A donor in a parabolic dot

The confinement has ω_x = 0.1, ω_y = 0.25 and ω_z = 1. In effective atomic units and without spin, H = ½p² + 0.005x² + 0.03125y² + ½z² − 1/r. Enclose E, the lowest level with even parity under x → −x, even parity under y → −y and even parity under z → −z, in the 3D continuum.

Bounds, including intermediate ones, are rounded outwards (lower ones down, upper ones up), and each ε up to which W ≥ 0 is proved is rounded down. Gaps and percentages come from the printed numbers.

Expanded, H = H₀ − 1/r with H₀ = ½p² + 0.005x² + 0.03125y² + ½z². Its normal modes have Ω = 0.1 along x; Ω = 0.25 along y; Ω = 1 along z. So its spectrum in the sector starts at E₀ = 0.675.

Dropping the harmonic terms leaves the Coulomb level n = 1, so E ≥ −1/2. Giving 0.4p² to the attraction puts its level n = 1 at −0.5/0.8. Then H₀ − 0.4p² starts at 0.675·√0.2 ≥ 0.3018. Together, E ≥ −0.3232. From above, the trial function e^(−λr) with nℓ, abs(m) = 1s, 0 has ⟨H⟩ = 0.5λ² − λ + 0.53625/λ², and λ = 1.4 gives E ≤ −0.1464.

To prove E ≥ ε, show that H − ε has no negative eigenvalue. For a share t of the kinetic energy, write H − ε = [t(p² + λ²)/2 − 1/r] + W. The bracket is diagonal in the Sturmians, which are Coulomb functions with the common exponent λ and ⟨1/r⟩ = 1. Its entries are tλn − 1, with n = radial nodes + ℓ + 1, so only the first few are negative. If W ≥ 0, then W ≥ WP(PWP)⁻¹PW for any projector P (Aronszajn), and with P on a few Sturmians that leaves a finite matrix. For one function φ, with w = ⟨s, Wφ⟩ on each Sturmian s, the determinant changes sign, so that one negative eigenvalue is lifted, if ⟨φ, Wφ⟩ + Σw²/(tλn − 1) < 0. Sturmians left out of a table have w = 0.

Take t = 0.46, λ = 1.8 and ε = −0.25. Then H₀ − 0.23p² starts at 0.675·√0.54 ≥ 0.49602. That is at least ε + tλ²/2 = 0.4952, so W ≥ 0. For the single Sturmian φ with nℓ, abs(m) = 1s, 0,
  Wφ = [0.972/r − 1.37 + 0.005x² + 0.03125y² + ½z²]φ.
The table has each operator's element between s and φ at λ = 1. By scaling, w is their sum with the weights −1.37/1.8 ≈ −0.76111, 0.005/1.8³ ≈ 8.5734e-4, 0.03125/1.8³ ≈ 0.0053584 and 0.5/1.8³ ≈ 0.085734, plus 0.972 for s = φ.
s (nℓ, abs(m)) | overlap | x² | y² | z² | w | tλn − 1 | w²/(tλn − 1)
1s, 0 | 1 | 1 | 1 | 1 | 0.3028 | −0.172 | −0.5331
2s, 0 | −√2/2 | −3√2/2 | −3√2/2 | −3√2/2 | 0.3431 | 0.656 | 0.1794
3s, 0 | 0 | √3 | √3 | √3 | 0.1593 | 1.484 | 0.01710
3d, 2 | 0 | 3√2/2 | −3√2/2 | 0 | −0.009548 | 1.484 | 6.1e-5
3d, 0 | 0 | −√6/2 | −√6/2 | √6 | 0.2024 | 1.484 | 0.02760
4s, 0 | 0 | −1/2 | −1/2 | −1/2 | −0.04597 | 2.312 | 9.1e-4
4d, 2 | 0 | −√3/2 | √3/2 | 0 | 0.003898 | 2.312 | 6.6e-6
4d, 0 | 0 | 1/2 | 1/2 | −1 | −0.08263 | 2.312 | 0.0030
The last column and ⟨φ, Wφ⟩ = 0.3028 add up to −0.0022 < 0. That lifts the bracket's only negative entry, so E ≥ −0.25.

A mixture φ = Σ c·s does better, at t = 0.7, λ = 1.3 and ε = −0.233. Then H₀ − 0.35p² starts at 0.675·√0.3 ≥ 0.36971. That covers ε + tλ²/2 = 0.3585. With ⟨X⟩ for ⟨s, Xφ⟩ at λ = 1.3,
  w = ⟨s, Wφ⟩ = 0.39·n·c − 0.612⟨1⟩ + 0.005⟨x²⟩ + 0.03125⟨y²⟩ + 0.5⟨z²⟩.
s (nℓ, abs(m)) | c | ⟨1⟩ | ⟨x²⟩ | ⟨y²⟩ | ⟨z²⟩ | w | tλn − 1 | w²/(tλn − 1)
1s, 0 | 15 | 10.45 | 4.896 | 4.896 | 4.896 | 2.080 | −0.09 | −48.07
2s, 0 | 2 | −5.082 | −8.111 | −8.111 | −8.111 | 0.3207 | 0.82 | 0.13
3s, 0 | 0 | −1.884 | 2.906 | 2.906 | 2.906 | 2.711 | 1.73 | 4.248
3d, 2 | 0 | 0 | 7.656 | −7.656 | 0 | −0.2010 | 1.73 | 0.023
3d, 0 | 0 | 0 | −4.420 | −4.420 | 8.840 | 4.260 | 1.73 | 10.49
4s, 0 | 0 | 0 | 2.380 | 2.380 | 2.380 | 1.276 | 2.64 | 0.6167
4d, 2 | 0 | 0 | 0.7768 | −0.7768 | 0 | −0.02039 | 2.64 | 1.6e-4
4d, 0 | 0 | 0 | −0.4485 | −0.4485 | 0.8969 | 0.4322 | 2.64 | 0.071
5s, 0 | 0 | 0 | −1.4394 | −1.4394 | −1.4394 | −0.7719 | 3.55 | 0.17
5d, 2 | 0 | 0 | −2.086 | 2.086 | 0 | 0.05476 | 3.55 | 8.4e-4
5d, 0 | 0 | 0 | 1.204 | 1.204 | −2.409 | −1.161 | 3.55 | 0.3797
Here Σ cw = 31.84 and the last column sums to −31.94. Their total is negative, so E ≥ −0.233.

Now P takes all Sturmians with n ≤ N. The upper bound is Rayleigh–Ritz's in the same shells, with its own λ, and both are checked in interval arithmetic.
N | functions | λ | t | lower | upper | gap/binding | seconds, given λ
1 | 1 | 1.6 | 0.544 | −0.243 | −0.146 | 0.11 | 0.01
2 | 2 | 2.2 | 0.327 | −0.238 | −0.174 | 0.071 | 0.01
3 | 5 | 1.8 | 0.448 | −0.2246 | −0.2149 | 0.011 | 0.01
5 | 14 | 2 | 0.377 | −0.22175 | −0.22066 | 0.0012 | 0.02
7 | 30 | 2.5 | 0.257 | −0.22139 | −0.221208 | 2.0e-4 | 0.02
10 | 70 | 3 | 0.1846 | −0.2212745 | −0.2212647 | 1.1e-5 | 0.05
14 | 168 | 2.5 | 0.2569 | −0.22126925 | −0.22126907 | 2.0e-7 | 0.3
λ and t are only roughly tuned in each row, so a row can do worse than an earlier bound. The binding energy obeys 0.89626907 ≤ E₀ − E ≤ 0.89626925, and relative gaps use its lower end. The earlier lower bounds fall short of the best upper one by 31% (free atom), 11% (shared kinetic energy), 3.2% (one-function projection) and 1.3% (mixture). For a host like InP (mass 0.08, permittivity 12.5) the energy unit is 13.9 meV, so this level lies about 12.5 meV below E₀.

Perturbation theory from −1/2 adds 0.53625 at first order, and −1.030 (ℓ = 0) and −0.7757 (ℓ = 2) at second order. Its total, −1.77, is below the best lower bound by 173% of the binding energy.

Keeping only the lowest angular momenta, at N = 10 and the same λ, with t searched afresh:
max ℓ | its weight in ψ at N = 14 (uncertified) | lower | upper
0 | 0.97566 | −0.239 | −0.179
2 | 0.02321 | −0.2225 | −0.2181
4 | 0.00106 | −0.22141 | −0.22098
6 | 6.9e-5 | −0.221290 | −0.221239

At N = 10 and λ = 3, a small t leaves more Sturmians with tλn < 1, and a large t makes W ≥ 0 fail sooner:
t | 1/(tλ) | W ≥ 0 is proved up to ε = | lower
0.02 | 16.7 | 0.5782 | none found
0.05 | 6.67 | 0.4329 | −0.22142
0.1 | 3.33 | 0.1903 | −0.221306
0.1846 | 1.81 | −0.2212 | −0.2212745
0.36 | 0.926 | −1.0800 | −1.081

The best Ritz function's moments (uncertified), with the first trial's in brackets, are ⟨1/r⟩ ≈ 1.25 (1.40), ⟨x²⟩ ≈ 0.687 (0.510), ⟨y²⟩ ≈ 0.628 (0.510) and ⟨z²⟩ ≈ 0.360 (0.510).

Other levels, bounded the same way:
sector | level | lower | upper | level − E ≥ | ≤
even in x, even in y, odd in z | 1 | 1.11550 | 1.11551 | 1.33676 | 1.33678
odd in x, even in y, even in z | 1 | 0.40588 | 0.40591 | 0.62714 | 0.62718
odd in x, even in y, odd in z | 1 | 1.45065 | 1.45075 | 1.67191 | 1.67202

The sector's lowest level of H + gz² is concave in g, and its slope is the mean ⟨z²⟩. So the chords between lower bounds at ±g and E ≤ −0.22126907 enclose that mean.
g | lower at g | lower at −g | mean ≥ | ≤
0.002 | −0.22055007 | −0.22198953 | 0.35950 | 0.36023
0.0001 | −0.22123327 | −0.22130534 | 0.3580 | 0.3627
0.00002 | −0.22126205 | −0.22127656 | 0.351 | 0.375